Contact forces on a line: energy bounds for AABB and AAABB with masses 6 : 1

Particles on a continuous line, at zero total momentum, have H = Σpᵢ²/2mᵢ − Σgᵢⱼ δ(xᵢ − xⱼ), with ħ = 1, masses m_A = 6 and m_B = 1, and couplings g_AA = 1, g_AB = 4 and g_BB = 1. Like particles are bosons. Bound the bottom E of the spectrum of AABB and AAABB, and test its stability.

Bounds given as decimals are rounded outwards (lower ones down, upper ones up), and decimal values of ε down. Percentages come from the printed numbers.

Pairs. If the kinetic energy is shared out as Σaᵢⱼpᵢⱼ², with pᵢⱼ conjugate to xᵢ − xⱼ, each attractive pair contributes at least −g²/4a. With μ the reduced mass, the naive a = 1/[2μ(N − 1)], for N particles, drops the pairs' overall motion, and Hall and Post's a = (mᵢ + mⱼ)/(2μΣm) does not. Their optimized version also mixes spectators' momenta into each pᵢⱼ (particles are numbered alphabetically). Percentages are gaps to the best upper bound, relative to its size.
For AABB, the attractive pairs AA, AB and BB get a = (1/18, 7/36, 1/3) and E ≥ −9/2 + 4 × (−144/7) − 3/4 = −2451/28 (93%), or a = (1/7, 7/24, 1/7) and E ≥ −7/4 + 4 × (−96/7) − 7/4 = −817/14 (29%). With p₁₂ = (p₁ − p₂)/2, p₁₃ = (p₁ − p₃)/2 + (3/13)p₂ + (4/13)p₄ and p₃₄ = (p₃ − p₄)/2, the shares can be a = (0.06741, 0.3423, 0.1067), rounded down, and E ≥ −52.80 (17%).
For AAABB, the attractive pairs AA, AB and BB get a = (1/24, 7/48, 1/4) and E ≥ 3 × (−6) + 6 × (−192/7) − 1 = −1285/7 (107%), or a = (1/10, 49/240, 1/10) and E ≥ 3 × (−5/2) + 6 × (−960/49) − 5/2 = −6250/49 (44%). With p₁₂ = (p₁ − p₂)/2, p₁₄ = (p₁ − p₄)/2 + (7/34)(p₂ + p₃) + (9/34)p₅ and p₄₅ = (p₄ − p₅)/2, the shares can be a = (0.051018, 0.26050, 0.085992), rounded down, and E ≥ −109.74 (24%).

Orderings. Cut space into the orderings of the particles, and split each contact's g into shares y and y′ for the two orderings that meet there. In one ordering, give the particles numbers u that step up by y from left to right. Completing the squares |∂ᵢΨ + 2mᵢuᵢΨ|², with Σmu shifted to 0, absorbs those shares and leaves the energy ε = −2[Σmu² − (Σmu)²/Σm], so E ≥ min ε. One choice is y = g/2. Another is Barta's, 2mᵢuᵢ = −∂ᵢ ln ψ for ψ = exp(−Σκᵢⱼ|xᵢ − xⱼ|) with κ = μg, and then ε is ψ's local energy. Mirror images are counted together.
For AABB, κ = 3 (AA), 24/7 (AB) and 1/2 (BB).
ordering | ε for y = g/2 | 2mu from ψ | its ε
AABB | −649/28 | −69/7, −27/7, 89/14, 103/14 | −1585/28
ABAB | −880/7 | −69/7, −1/2, 3, 103/14 | −1009/28
ABBA | −487/4 | −69/7, −1/2, 1/2, 69/7 | −16.45
BAAB | −87/4 | −103/14, −3, 3, 103/14 | −55.63
Halving is limited by ABAB, where u = (0, 2, 4, 6) and E ≥ −2[136 − 32²/14] = −880/7 (178%). Barta's choice is limited by AABB, and gives E ≥ −1585/28 (25%).
For AAABB, κ = 3 (AA), 24/7 (AB) and 1/2 (BB).
ordering | ε for y = g/2 | 2mu from ψ | its ε
AAABB | −1339/40 | −90/7, −48/7, −6/7, 137/14, 151/14 | −123.81
AABAB | −1909/10 | −90/7, −48/7, 41/14, 6, 151/14 | −83.15
AABBA | −7411/40 | −90/7, −48/7, 41/14, 55/14, 90/7 | −43.48
ABAAB | −6939/40 | −90/7, −55/14, 0, 6, 151/14 | −82.66
ABABA | −400 | −90/7, −55/14, 0, 55/14, 90/7 | −42.99
BAAAB | −31 | −151/14, −6, 0, 6, 151/14 | −122.34
Halving is limited by ABABA, where u = (0, 2, 4, 6, 8) and E ≥ −2[520 − 80²/20] = −400 (351%). Barta's choice is limited by AAABB, and gives E ≥ −123.81 (40%).

Best shares. Maximizing min ε, with y + y′ ≥ g at each contact, is a convex problem, whose solution is rounded here. The last column compares its multipliers with the orderings' probabilities in the best one-term trial state, each rounded so that they add up to 1. For AABB:
ordering | y | ε | probability
AABB | 0.5, 3.1, 0.5 | −46.19 | 0.344 / 0.300
ABAB | 0.91, 0.9, 2.87 | −46.12 | 0.289 / 0.325
ABBA | 1.13, 0.5, 1.13 | −45.96 | 0.061 / 0.093
BAAB | 3.09, 0.5, 3.09 | −46.13 | 0.306 / 0.282
So E ≥ −46.19, and with six decimals in y, E ≥ −46.14 (1.9%, 0.06 s).
For AAABB:
ordering | y | ε | probability
AAABB | 0.5, 0.5, 4.11, 0.5 | −91.29 | 0.248 / 0.206
AABAB | 0.5, 1.97, −0.11, 3.8 | −91.42 | 0.193 / 0.195
AABBA | 0.5, 2.21, 0.5, 0.2 | −91.52 | 0.081 / 0.117
ABAAB | −0.12, 2.03, 0.5, 3.98 | −91.55 | 0.211 / 0.226
ABABA | 0.02, 1.79, 1.79, 0.02 | −91.45 | 0.047 / 0.068
BAAAB | 4.12, 0.5, 0.5, 4.12 | −91.38 | 0.220 / 0.188
So E ≥ −91.55, and with six decimals in y, E ≥ −91.42 (3.0%, 0.03 s).

Upper bounds. The state exp(−Σ c × gap between neighbours) is continuous if each rate c depends only on the two groups that the gap separates, and an ordering then has weight Π1/c, as does its mirror image.
For AABB, ψ has c = 69/7 (A|ABB), 103/14 (B|AAB), 96/7 (AA|BB) and 145/14 (AB|AB), and the weighted mean of its unrounded ε gives E ≤ −43.66. Rates (12, 6.9, 13, 12) give −44.86, and a sum of six such terms gives −45.27 (1.2 s).
For AAABB, ψ has c = 90/7 (A|AABB), 151/14 (B|AAAB), 138/7 (AA|ABB), 235/14 (AB|AAB) and 144/7 (BB|AAA), and the weighted mean of its unrounded ε gives E ≤ −84.53. Rates (16, 9.6, 22, 19, 18) give −88.28, and a sum of six such terms gives −88.74 (2.0 s).

Result. The same method bounds the fragments, whose energies are the break-up thresholds. For AABB, −46.14 ≤ E ≤ −45.27. The thresholds obey E(AAB) ≥ −21.62, E(ABB) ≥ −15.70, E(AB) + E(AB) ≥ −13.72 and E(BB) + E(AA) ≥ −1.75, so AABB is stable by at least 23. For AAABB, −91.42 ≤ E ≤ −88.74. The thresholds obey E(AABB) ≥ −46.14, E(AAAB) ≥ −45.01, E(AAB) + E(AB) ≥ −28.48 and E(ABB) + E(AA) ≥ −17.20, and the rest are no lower than the last, so AAABB is stable by at least 42.